Random springs in a harmonic breathing pyrochlore lattice: the zero-point energy

Atoms of mass 1 on the infinite breathing pyrochlore lattice (up and down tetrahedra share corners) have one displacement x each. A site has 3 up bonds and 3 down bonds. A bond costs ½K(x_i − x_j)², with K = 2 (up) and 1 (down), and each site has a tether 2x². Independently, with probability 1/4, each up bond has its stiffness multiplied by 1/9.
Bound the quantum ground-state energy per atom, e, with ħ = 1.

Bounds and ranges, including those in percent, are rounded outwards (lower ends down, upper ends up). Gaps and other percentages come from the printed bounds.

Let ξ = 1 or 1/9 be the factor on an up bond's stiffness, so that ξ_k = ⟨ξᵏ⟩ = 7/9, 61/81, 547/729, 4921/6561. With D the force-constant matrix in mass-weighted coordinates, e = ½ tr √D per atom. This is 1.778044 to 1.778045 if every ξ = 1, and 1.373509 to 1.373510 if every ξ = 1/9. It is jointly concave in the ξ's and, as a trace norm, jointly convex in their square roots. By Jensen's inequality, the uniform crystal with ξ = 7/9 gives e ≤ 1.6886, and that with ξ = 25/36 = ⟨√ξ⟩² gives e ≥ 1.6533. Raising one ξ lowers D^(−1/2), and with it the slope of e in any other, so e is also concave in the probability. Two pure domains thus give e ≥ 3/4 × 1.778044 + 1/4 × 1.373509 ≥ 1.6769.

At most μ₀ = 1 mode per atom can have ω > 0. The moments μ_k = tr Dᵏ per atom are sums over closed walks on the springs. Staying on one has the weight K(1/m_i + 1/m_j), and stepping to another at the same atom ±K/m (a tether is a spring with one end fixed). Using one up bond j times brings a factor ξ_j:
μ₁ = 7 + 6ξ₁ = 35/3
μ₂ = 52 + 84ξ₁ + 24ξ₂ + 24ξ₁² = 4048/27
μ₃ = 400 + 936ξ₁ + 504ξ₂ + 504ξ₁² + 96ξ₃ + 288ξ₁ξ₂ = 498920/243
μ₄ = 3136 + 9600ξ₁ + 7344ξ₂ + 7560ξ₁² + 2688ξ₃ + 8064ξ₁ξ₂ + 384ξ₄ + 1536ξ₁ξ₃ + 864ξ₂² + 576ξ₁²ξ₂ − 288ξ₁⁴ = 64031848/2187

Now 2e sums ω over the modes, and μ_k sums ω²ᵏ. By Hölder's inequality, e ≤ ½√(μ₀μ₁) ≤ 1.7079 and e ≥ ½√(μ₁³/μ₂) ≥ 1.6272. Polynomials that are nonnegative for ω ≥ 0 and have no odd power beyond ω, summed over the modes, do better:
(ω − 3)²(ω − 4)²(ω² + 14ω + 61) = ω⁶ − 62ω⁴ + 2245ω² − 8232ω + 8784 ≥ 0, so 16464e ≤ 8784μ₀ + 2245μ₁ − 62μ₂ + μ₃, or e ≤ 1.6845.
ω(ω − 3)²(ω − 4)²(61ω³ + 854ω² + 4309ω + 8232) = 61ω⁸ − 3194ω⁶ + 64621ω⁴ − 762480ω² + 1185408ω ≥ 0, so 2370816e ≥ 762480μ₁ − 64621μ₂ + 3194μ₃ − 61μ₄, or e ≥ 1.6783.

Such polynomials with n double roots need the moments up to μ_2n, and the best roots are Gauss nodes. The moments are exact, from an expansion in the fluctuations of ξ with the listed number of terms.
n | μ_2n/μ_(2n−1) | terms | e ≥ | e ≤ | gap/upper bound | seconds from n − 1 to n
2 | 14.3 | 88 | 1.6796 | 1.6840 | 0.26% | 0.002
3 | 14.9 | 599 | 1.68304 | 1.68337 | 0.020% | 0.003
4 | 15.2 | 3704 | 1.683300 | 1.683333 | 0.0020% | 0.01
5 | 15.4 | 22917 | 1.683327 | 1.683331 | 0.00024% | 0.06
In all, 1.683327 ≤ e ≤ 1.683331.

The random mixture lies 0.382% to 0.383% above two pure domains. At other probabilities, with n = 6:
probability | μ₁ | μ₂ | e ≥ | e ≤ | excess over domains
0.1 | 187/15 | 170.09 | 1.740655 | 1.740657 | 0.176% to 0.177%
0.5 | 31/3 | 1064/9 | 1.584396 | 1.584397 | 0.546% to 0.548%
0.75 | 9 | 800/9 | 1.481137 | 1.481138 | 0.440% to 0.441%
0.9 | 8.2 | 5432/75 | 1.417084 | 1.417086 | 0.220% to 0.221%